Bounds on the lowest ²Σ⁺ and ⁴Σ⁺ levels of LiH₃³⁺ (line, R = 2.5 bohr)

Three electrons move in the continuum around fixed nuclei: Li, H(1), H(2) and H(3) lie on a line in that order, with spacing R, where R = 2.5. In atomic units Ĥ = h₁ + h₂ + h₃ + 1/r₁₂ + 1/r₁₃ + 1/r₂₃, with h = −∇²/2 − 3/r_Li − 1/r_H(1) − 1/r_H(2) − 1/r_H(3). Energies omit the nuclear repulsion, 2·1/2.5 + 3/2.5 + 1/5 + 3/5 + 3/7.5 = 3.2. The point group is C∞v, of whose rotations about the z axis only multiples of 45° are used to sort the states. In each of the sectors ²Σ⁺ (totally symmetric) and ⁴Σ⁺, the levels are E₀ ≤ E₁ ≤ …, with each multiplet counted once. Enclose E₀.

Bounds are rounded outwards (lower ones and ρ down, upper ones up). Percentage gaps come from the printed numbers.

The simplest bound unites the centres. With the hydrogen-like g_A = −∇²/2 − 6/r_A, h = (1/2)g_Li + (1/6)g_H(1) + (1/6)g_H(2) + (1/6)g_H(3), so dropping the repulsion and filling each g's shells gives at least −40.5 for doublets (1s² 2s) and −27 for quartets (1s 2s 2p). The states of h below −0.76 are counted by the eigenvalues above 1 of its Birman–Schwinger kernel. Expanding that in 2024 Sturmians, with a bound on the rest, shows that eigenvalue number 30 is at most 0.992, so there are only 29: 11×σ + 6×π + 2×δ + φ. Gaussian orbitals |i⟩ approximate those, and 6×σ + 2×π more allow for correlation. Bounds on their residuals prove h ≥ Σ eᵢ|i⟩⟨i| − 0.76(1 − P), where P projects on all 39. These are the main ones used below, with their radius about the centre of charge, their mean inverse distance from each kind of centre (which shows where they sit) and their e:

orbital | √⟨r²⟩ | ⟨1/r_Li⟩ | ⟨1/r_H(1)⟩ | ⟨1/r_H(2)⟩ | ⟨1/r_H(3)⟩ | e
1σ | 2.55 | 3.01 | 0.40 | 0.20 | 0.13 | −5.251
2σ | 1.55 | 0.54 | 1.03 | 0.36 | 0.19 | −2.325
3σ | 2.76 | 0.33 | 0.45 | 0.92 | 0.37 | −1.892
1π | 2.81 | 0.75 | 0.40 | 0.21 | 0.14 | −1.841
4σ | 3.7 | 0.78 | 0.29 | 0.17 | 0.12 | −1.699
5σ | 3.2 | 0.47 | 0.60 | 0.45 | 0.45 | −1.599
6σ | 4.3 | 0.25 | 0.41 | 0.52 | 0.80 | −1.372
1δ | 3.5 | 0.36 | 0.33 | 0.22 | 0.15 | −1.122
1φ | 4.7 | 0.24 | 0.24 | 0.19 | 0.14 | −0.784

Without repulsion a configuration has its bare energy, the sum of its e. Bazley's projection restores part of the repulsion: by Cauchy–Schwarz, 1/r₁₂ is at least the operator that is (Q r₁₂ Q)⁻¹ on a set Q of orbital pairs and 0 elsewhere. One use of it is to split Ĥ into pairs, as half the sum of hᵢ + hⱼ + 2/rᵢⱼ. Each term is then above −6.821 (³Σ⁺) as a triplet and −7.534 (¹Σ⁺) as a singlet. That gives (3/4)(−6.821 − 7.534) ≥ −10.767 for doublets, which have on average 3/2 pairs of each kind, and (3/2)(−6.821) ≥ −10.232 for quartets, whose three pairs are all triplets. With the three projected repulsions kept together, a state with an electron outside P is only known to lie above the other two electrons' bound plus that electron's −0.76. That is a ceiling on the bounds, at −8.927 − 0.76 = −9.687 for doublets and −7.144 − 0.76 = −7.904 for quartets. With all pairs in Q, the sectors with the lowest bounds are:

sector | lowest configuration | bare | configurations | E₀ ≥
²Σ⁺ | (1σ)² 2σ | −5.251 − 5.251 − 2.325 = −12.827 | 2967 | −10.495
²Π | (1σ)² 1π | −5.251 − 5.251 − 1.841 = −12.343 | 3596 | −9.818
²Δ | (1σ)² 1δ | −5.251 − 5.251 − 1.122 = −11.624 | 2289 | ceiling
²Φ | (1σ)² 1φ | −5.251 − 5.251 − 0.784 = −11.286 | 1342 | ceiling
⁴Σ⁺ | 1σ 2σ 3σ | −5.251 − 2.325 − 1.892 = −9.468 | 1245 | −8.470
⁴Π | 1σ 2σ 1π | −5.251 − 2.325 − 1.841 = −9.417 | 1688 | −8.085
⁴Σ⁻ | 1σ (1π)² | −5.251 − 1.841 − 1.841 = −8.933 | 752 | ceiling
⁴Δ | 1σ 2σ 1δ | −5.251 − 2.325 − 1.122 = −8.698 | 1048 | ceiling
⁴Φ | 1σ 2σ 1φ | −5.251 − 2.325 − 0.784 = −8.360 | 610 | ceiling

The next bare energies in ²Σ⁺ are (1σ)² 3σ at −12.394, (1σ)² 4σ at −12.201 and (1σ)² 5σ at −12.101. The next bare energies in ⁴Σ⁺ are 1σ 2σ 4σ at −9.275, 1σ 2σ 5σ at −9.175 and 1σ 2σ 6σ at −8.948. With Q limited to pairs of the lowest orbitals (36 s in all), the ceiling and the first two levels' bounds are:

orbitals | ²Σ⁺ ceiling | E₀ ≥ | E₁ ≥ | ⁴Σ⁺ ceiling | E₀ ≥ | E₁ ≥
2 | −9.881 | −11.014 | −10.821 | −7.920 | −9.053 | −8.860
3 | −9.878 | −10.818 | −10.718 | −7.919 | −8.859 | −8.759
5 | −9.875 | −10.815 | −10.715 | −7.919 | −8.859 | −8.759
7 | −9.847 | −10.660 | −10.460 | −7.915 | −8.528 | −8.495
11 | −9.840 | −10.652 | −10.437 | −7.912 | −8.488 | −8.195
18 | −9.837 | −10.649 | −10.433 | −7.911 | −8.485 | −8.193
29 | −9.831 | −10.642 | −10.426 | −7.910 | −8.482 | −8.188
34 | −9.815 | −10.624 | −10.406 | −7.907 | −8.476 | −8.182
39 | −9.687 | −10.495 | −10.275 | −7.904 | −8.470 | −8.174

For a normalized ψ of K symmetrized correlated Gaussians, λ = ⟨Ĥ⟩ is an upper bound and r = (Ĥ − λ)ψ is the residual. If λ < ρ ≤ E₁, then (Ĥ − E₀)(Ĥ − ρ) ≥ 0, which gives Temple's E₀ ≥ λ − ‖r‖²/(ρ − λ). Even with half its kinetic energy, h is certified to stay above −11.8. So with T the electrons' kinetic energy and any s > 0, Ĥ + c ≥ (T + s)/2 for c = 35.4 + s/2. Dividing the product by Ĥ + c discounts the residual's short wavelengths, and gives the weighted bound E₀ ≥ λ − μ(ρ + c)/(ρ − λ) for a certified μ ≥ 2⟨r|(T + s)⁻¹|r⟩. Both norms are rounded up far enough to cover the rounding of λ.

²Σ⁺ has ρ = −10.275, s = 10 and c = 40.4:

K | λ | ‖r‖² | μ | Temple's bound | weighted bound | seconds
4 | −10.140 | 25.8 | 0.171 | no bound | no bound | 0.3
8 | −10.235 | 20.7 | 0.104 | no bound | no bound | 0.6
16 | −10.285 | 13.4 | 0.0384 | −1350.3 | −125.965 | 1.4
32 | −10.308 | 8.45 | 0.0141 | −266.4 | −23.180 | 4.2
64 | −10.314 | 4.82 | 0.00413 | −134.0 | −13.505 | 14
128 | −10.316 | 2.43 | 0.000755 | −69.6 | −10.871 | 52
256 | −10.3163 | 1.13 | 0.000136 | −37.7 | −10.4156 | 210

In the last row ρ − λ = 0.0413, so the weighted bound subtracts 0.000136·30.125/0.0413 ≤ 0.0993.

⁴Σ⁺ has ρ = −8.174, s = 10 and c = 40.4:

K | λ | ‖r‖² | μ | Temple's bound | weighted bound | seconds
4 | −8.270 | 17.3 | 0.118 | −188.5 | −47.882 | 0.3
8 | −8.358 | 12.8 | 0.0742 | −78.0 | −21.354 | 0.6
16 | −8.401 | 9.19 | 0.0365 | −48.9 | −13.583 | 1.5
32 | −8.429 | 6.11 | 0.0168 | −32.4 | −10.553 | 4.5
64 | −8.438 | 4.23 | 0.00647 | −24.5 | −9.228 | 15
128 | −8.441 | 2.14 | 0.00185 | −16.46 | −8.665 | 51
256 | −8.4425 | 1.06 | 0.000395 | −12.40 | −8.4900 | 200

In the last row ρ − λ = 0.2685, so the weighted bound subtracts 0.000395·32.226/0.2685 ≤ 0.0475.

Here are the lower bounds together. In brackets is each one's gap to the best upper bound, relative to the ionization energy (the ion's ground energy, from a separate trial function, less this level's upper bound: −8.752 + 10.316 = 1.564 for ²Σ⁺) and the mean electron repulsion (0.916 for ⁴Σ⁺).

method | ²Σ⁺ | ⁴Σ⁺
united centres | −40.5 (1930%) | −27 (2026%)
bare | −12.827 (161%) | −9.468 (112%)
pairs | −10.767 (29%) | −10.232 (195%)
Bazley, 39 orbitals | −10.495 (11%) | −8.470 (3.0%)
Temple | −37.7 (1751%) | −12.40 (432%)
weighted | −10.4156 (6.3%) | −8.4900 (5.2%)
E₀ ∈ | [−10.4156, −10.3163] | [−8.470, −8.4425]

⁴Σ⁺ − ²Σ⁺ is in [1.8463, 1.9731], and the first row whose bound on ⁴Σ⁺ proves that order is "bare". Adding 3.2 for the centres puts ²Σ⁺ above −7.216, at least 0.506 above separated ground-state Li⁺ + H + H⁺ + H⁺ (at most −(3 − 5/16)² − 1/2 ≤ −7.722, by a screened 1s² trial function). Adding 3.2 for the centres puts ⁴Σ⁺ above −5.270, at least 0.230 above separated ground-state Li²⁺ + H + H + H⁺ (−9/2 − 1/2 − 1/2 = −5.5). The lowest doublet is ²Σ⁺, as the same methods give ²Π ≥ −9.818 and at least −9.687 in every other sector. The lowest quartet is ⁴Σ⁺, as the same methods give ⁴Π ≥ −8.085 and at least −7.904 in every other sector. The last trial functions have these means, which are not bounds (Σ runs over the electrons or their pairs, and equivalent centres are averaged):

state | kinetic energy | r₁₂ | Σ1/rᵢⱼ | Σ1/r_Li | Σ1/r_H(1) | Σ1/r_H(2) | Σ1/r_H(3)
²Σ⁺ | 7.825 | 3.16 | 2.098 | 5.639 | 1.496 | 1.213 | 0.612
⁴Σ⁺ | 5.840 | 4.13 | 0.916 | 3.665 | 1.800 | 1.470 | 0.934